Ground state of 13 particles with the logarithmic repulsion −ln r on a spherical cap

13 identical classical particles lie on the part z ≥ −1/2 of the sphere ρ² + z² = 1 (ρ is the distance from the z axis). Each of the 78 pairs adds v = −ln r, with r the straight-line distance. Enclose the lowest energy E₀ over all configurations.

Bounds, including the cost of any other n, are rounded outwards (lower ones down, upper ones up). Gaps come from the printed bounds.

The tangent in r² at r = 1.47 gives v ≥ 0.11473 − 0.23139r² (rounded outwards). All points lie in a ball of squared radius 1, so Σ_pairs r² ≤ 169, and E₀ ≥ −30.16. A regular 13-gon at ρ = 1 has the distances 0.479, 0.929, 1.326, 1.646, 1.87, 1.985. Unrounded, they give v = 0.7368, 0.07317, −0.2824, −0.4983, −0.6260, −0.6858, so E₀ ≤ −16.67.

The best of 600 numerical descents (point group C6v), with its particles grouped by place on the meridian, and with distances and energies from the unrounded positions:
particles | ρ | z | azimuths φ (°) | nearest r | Σv within
1 | 0 | 1 | – | 1.083 | 0
6 | 0.91 | 0.414 | 0 60 120 180 240 300 | 0.91 | −3.964896
6 | 0.866 | −0.5 | 30 90 150 210 270 330 | 0.866 | −3.217663
Pairs between rows add −0.475940 (1 with 2), −3.295837 (1 with 3), −13.550255 (2 with 3). The total, verified and rounded up, gives E₀ ≤ −24.5045.

Let K(x, x′) = Σ_m K_m(s, s′) cos m(φ − φ′), s being the place on the meridian. If each K_m is a positive semidefinite form in a few functions of s, then Σ_ij K, with i = j included, is a sum of squares. Subtracting it and sharing the one-body terms among the pairs gives E₀ ≥ 78 min [v − 2K(x, x′) + W(x) + W(x′)] with W = −K(x, x)/12. With functions adapted to the trial configuration above, a semidefinite program picks K at sampled positions, and the minimum is then bounded rigorously on small cells that cover all positions. Its dual, the relaxed optimum, is a pair distribution that no configuration need have. The table gives its (uncertified) particle count and mean z in zones cut midway between the rows above. Gaps are relative to 13a|v′(a)| = 13.0, with a = 0.910 the median nearest distance.
functions for m = 0, 1, … | relaxed optimum | lower bound | gap | seconds
3 2 1 | 0.94 at 0.99, 3.89 at 0.61, 8.17 at −0.41 | −26.87 | 18% | 6.5
4 3 2 1 | 0.5 at 0.97, 5.24 at 0.58, 7.26 at −0.47 | −25.160 | 5.0% | 5.5
6 4 4 3 2 1 | 1.05 at 0.99, 5.55 at 0.44, 6.4 at −0.5 | −24.5599 | 0.43% | 7.1
8 6 5 5 4 3 3 2 1 | 1 at 1, 5.67 at 0.44, 6.33 at −0.5 | −24.5322 | 0.21% | 11
10 9 8 7 7 6 5 4 4 3 2 1 | 1 at 1, 5.68 at 0.44, 6.32 at −0.5 | −24.5280 | 0.18% | 15

A harmonic costs nothing on a thin ring where its own sum vanishes. On the trial's first row of 6, the unrounded angles give Σ_ij cos m(φ − φ′) = 0, 0, 0, 0, 0, 36, 0, 0, 0, 0, 0 for m = 1 to 11. Of the best kernel's gap of 0.0235 (with shares from unrounded values), 72% is the trial's Σ_ij K, led by m = 0 (69%) and m = 6 (3%). Passing from sampled positions to whole cells loses 7%, and the rest is pairs above the minimum.

The number n of particles with z > cos(25π/48) ≈ −0.065 is 7 in the trial and 6.68 in the best kernel's relaxed optimum. Once n is fixed, pairs with two, one or no particles there can have separate minima. For n = 7 a new kernel gives 21 × (−0.3060298) + 42 × (−0.3124362) + 15 × (−0.3305514) ≥ −24.5073. One more kernel is made for n = 0 to 6 together and one for n = 8 to 13 together (36 s in all), and each n takes the best bound from any kernel, the earlier ones included:
n | E, at least
0 to 4 | −24.2460
5 | −24.3409
6 | −24.4591
7 | −24.5073
8 | −24.3410
9 | −24.1541
10 to 13 | −23.9871
Every ground state thus has n = 7, and any other n costs at least 0.045 more. In all, −24.5073 ≤ E₀ ≤ −24.5045, a gap of 0.022% against the tangent's 44%.